An electron in a disc with a magnetic field: Temple and Lehmann bounds

In effective atomic units, H = ½(−i∇ + A)² acts in the 2D continuum region r < 8, with ψ = 0 at r = 8. The vector potential A_φ = 0.05r describes a uniform field B = 0.1. States go as e^(imφ). Enclose E, the lowest level with m = −2. Levels are counted within that sector.

Bounds, including intermediate ones, are rounded outwards (lower ones down, upper ones up). Gaps and percentages come from the printed numbers.

If E < ρ ≤ E₂, the second level, then (H − E)(H − ρ) ≥ 0. That gives Temple's E ≥ ⟨H⟩ − variance/(ρ − ⟨H⟩) whenever ⟨H⟩ < ρ. Here ½(m/r + A_φ)² = 2/r² − 0.1 + 0.00125r². Since −0.1 + 0.00125r² ≥ −0.1, and the second level without it is at least 0.5535, E₂ ≥ 0.4535. Rounding down, take ρ = 0.45.

Put r = 8x and write the radial function as r² f(x). On 0 < x < 1,
  Hf = [−25x f″ − 125f′ − (320x − 256x³)f]/(3200x).
The measure is x⁵ dx, and f needs f(1) = 0. The first three basis functions are
  f₁ = 1 − x²,  Hf₁ = −1/160 + (9/50)x² − (2/25)x⁴
  f₂ = x² − x⁴,  Hf₂ = −3/32 + (3/20)x² + (9/50)x⁴ − (2/25)x⁶
  f₃ = x⁴ − x⁶,  Hf₃ = −(1/4)x² + (59/160)x⁴ + (9/50)x⁶ − (2/25)x⁸
i, j | ⟨fᵢ, fⱼ⟩ | ⟨fᵢ, Hfⱼ⟩ | ⟨Hfᵢ, Hfⱼ⟩
1, 1 | 1/60 | 93/32000 | 150851/134400000
1, 2 | 1/120 | 1271/672000 | 34759/26880000
2, 2 | 1/210 | 71/44800 | 19927/11520000
1, 3 | 1/210 | 89/67200 | 110269/80640000
2, 3 | 1/336 | 257/201600 | 87851/44800000
3, 3 | 1/504 | 4523/4032000 | ≈0.00233946316

Alone, f₁ has ⟨H⟩ = 279/1600 ≈ 0.174 and variance 0.03694. Subtracting 0.03694/0.276 ≈ 0.134 gives E ≥ 0.040.
The 2×2 secular equation 560000ε² − 492800ε + 58063 = 0 has roots 0.14014 and 0.73987 (rounded up), so E ≤ 0.14014. Lehmann's vector, which maximizes the Temple bound, is near
  f = 3f₁ − 2f₂ = 3 − 5x² + 2x⁴,
  Hf = 27/160 + (6/25)x² − (3/5)x⁴ + (4/25)x⁶,
with ⟨H⟩ = 1317/9280 ≈ 0.14192 and variance 0.0016314. Subtracting 0.0016314/0.30808 ≈ 0.00530 gives E ≥ 0.13662.
The 3×3 secular equation ε³ − 2.5543750ε² + 1.3015167ε − 0.13376170 ≈ 0 has roots 0.13827, 0.50668 and 1.9095 (rounded up), so E ≤ 0.13827. Lehmann's vector is near
  f = 19f₁ − 21f₂ + 7f₃ = 19 − 40x² + 28x⁴ − 7x⁶,
  Hf = 37/20 − (37/25)x² − (87/32)x⁴ + (147/50)x⁶ − (14/25)x⁸,
with ⟨H⟩ ≈ 0.1386905 and variance 1.744e-4. Subtracting 1.744e-4/0.3113 ≈ 0.0005602 gives E ≥ 0.138130.

More polynomials close the gap, which is given relative to Δ = E₂ − E ≈ 0.344:
functions | Ritz upper | Temple with Ritz's vector | Lehmann lower | gap/Δ | seconds
1 | 0.18 | 0.04 | 0.04 | 0.41 | 0.001
2 | 0.1402 | 0.1245 | 0.1370 | 0.0093 | 0.002
3 | 0.13827 | 0.13730 | 0.13814 | 3.8e-4 | 0.003
4 | 0.1382082 | 0.1381829 | 0.1382033 | 1.4e-5 | 0.004
6 | 0.13820736824 | 0.13820736520 | 0.13820736760 | 1.9e-9 | 0.008

The lower bound that each floor gives, with three functions (the last is min Hψ/ψ for a polynomial with one node):
floor | ρ | Lehmann
potential's minimum | 0.4535 | 0.138146
local energy | 0.482 | 0.138199
At ρ = 0.45, raising the lower bound from 0.13814 to 0.13820736760 closes 52% of the 3-function gap.

Local-energy bounds on the same level with ∂ψ/∂r = −σψ at r = 8:
σ | lower | upper
0 | 0.02565 | 0.02566
0.1 | 0.04284 | 0.04285
1 | 0.10302 | 0.10303
∞ (ψ = 0) | 0.13820 | 0.13821